Closed-form bounds for a C₁₇H₁₃ radical with three hexagons in the Hubbard model

The molecule is C₁₇H₁₃, with the SMILES [CH2]c1ccc(-c2ccccc2)c2ccccc12. Its 17 carbons, numbered in that order, have one π orbital each, and the 19 bonds are 1–2–…–11, 12–13–14–15–16–17, 2–17, 5–12, 6–11 and 12–17. The Hamiltonian is H = −t Σ hᵢⱼ + U Σ nᵢ↑nᵢ↓, where hᵢⱼ = Σσ (c†ᵢσ cⱼσ + h.c.) hops along a bond. Here t = 1 and U = 4, so energies are in units of t.

We bracket E₀, the lowest energy of this finite lattice model with 17 π electrons, from the bond graph and its spectrum. Working figures are rounded, while bounds come from interval arithmetic.

Bounds are rounded outwards (lower ones down, upper ones up), and working figures to the nearest. Gaps and percentages come from the printed bounds, and a percentage after “at least” is rounded down.

The graph is bipartite, with the nine atoms 1, 3, 5, 7, 9, 11, 13, 15 and 17 on one sublattice and eight on the other, so by Lieb's theorem the ground state has spin 1/2. Its adjacency matrix A has one zero eigenvalue, and the others are ±x, where y = x² solves y⁸ − 19y⁷ + 145y⁶ − 579y⁵ + 1322y⁴ − 1770y³ + 1364y² − 556y + 92 = 0. So x = 2.4418, 2.0756, 1.6844, 1.5352, 1 (three times) and 0.7319. Dropping the repulsion gives E₀ ≥ −2Σx ≥ −22.938.

At half filling the repulsion equals 2Σ(nᵢ − 1)². Give each atom all of its repulsion and half of each hop. Its d neighbours act as one orbital with hopping √d/2, so that star's lowest energy is 1 − √(1 + d). With one of degree 1, 11 of degree 2 and five of degree 3, E₀ ≥ −0.4143 − 11×0.7321 − 5×1.0000 = −13.4674.

Langer and Mattis's bound splits H − 17 by spin, into two copies of Tσ + Σsᵢ(nᵢσ − ½), where Tσ is one spin's hopping and sᵢ = 2nᵢ,−σ − 1 = ±1 is conserved. With s the diagonal matrix of those signs, each is at least −½tr√(A² + 1 − (As + sA)). Changing sign on one sublattice reverses only the last term, so by concavity it can be dropped:
E₀ ≥ 17 − tr√(A² + 1) ≈ 17 − 2(2.6386 + 2.3039 + 1.9589 + 1.8322 + 3×1.4142 + 1.2392) − 1 = −12.4308, and the certified bound is E₀ ≥ −12.431.

Counting closed walks avoids the eigenvalues. From tr A² = 38, Jensen's inequality gives E₀ ≥ 17 − 17√(38/17 + 1) ≥ −13.578. The graph has 19 bonds, 26 two-bond paths, 36 three-bond paths, five three-armed stars and three 6-cycles, so tr A⁴ = 2×19 + 4×26 = 142 and tr A⁶ = 2×19 + 12×26 + 6×36 + 12×5 + 12×3 = 662. The Gauss rule with these moments of y = x² has nodes at the roots of 485y² − 2929y + 2496, 1.0267 and 5.0125, with weights 11.8452 and 5.1548. It can only overestimate √(y + 1), whose fourth derivative is negative, so E₀ ≥ −12.503, which recovers 94% of the 1.147 that Jensen lost.

For upper bounds, let the two spins fill the negative levels of −A with opposite staggered potentials ±Δ. At Δ = 1.5, with ω = √(x² + Δ²), each eigenvalue ±x contributes −x²/ω to the hopping energy and Δ/ω to the total staggered moment.

x | eigenvalues | ω | x²/ω | Δ/ω
2.4418 | 2 | 2.866 | 2.080 | 0.523
2.0756 | 2 | 2.561 | 1.682 | 0.586
1.6844 | 2 | 2.255 | 1.258 | 0.665
1.5352 | 2 | 2.146 | 1.098 | 0.699
1.0000 | 6 | 1.803 | 0.555 | 0.832
0.7319 | 2 | 1.669 | 0.321 | 0.899
0.0000 | 1 | 1.500 | 0.000 | 1.000

The hopping energy is −16.208, and the moment per atom is m = 0.7492. Each atom's double occupancy is (1 − mᵢ²)/4, and uneven moments only lower the total, so this spin-density wave's repulsion is at most 17(1 − m²) ≈ 7.458, and E₀ ≤ −8.749. A self-consistent unrestricted determinant reaches −8.786, with |n↑ − n↓| = 0.88 (1), 0.77 (3), 0.76 (4, 7, 8, 9, 10, 11, 13, 14, 15, 16), 0.69 (5), 0.68 (6, 17) and 0.67 (2, 12) on the atoms in brackets.

A product of singlets puts the six-electron ground state on the hexagons {2, 3, 4, 5, 12, 17} and {6, 7, 8, 9, 10, 11} (at most −3.6687 each) and the two-electron one on 13–14 and 15–16 (2 − √8 = −0.8284 each), and leaves one electron on atom 1. The other five bonds average to zero, so E₀ ≤ −8.994.

With the product of singlets, −12.431 ≤ E₀ ≤ −8.994, a gap of 38% of that state's binding energy from separate atoms. A matrix-product state of bond dimension 200 reaches −10.741, so at least 50% of that gap is on the upper side. Redoing the closed-form constructions at other U gives:

U | E₀ ≥ | ≤ spin-density wave | ≤ product of singlets | gap to the best of these
0.5 | −21.039 | −20.820 | −18.081 | 1.1%
1 | −19.339 | −18.711 | −16.325 | 3.4%
2 | −16.479 | −14.556 | −13.290 | 13%
8 | −8.026 | −4.643 | −5.040 | 59%
16 | −4.507 | −2.361 | −2.613 | 72%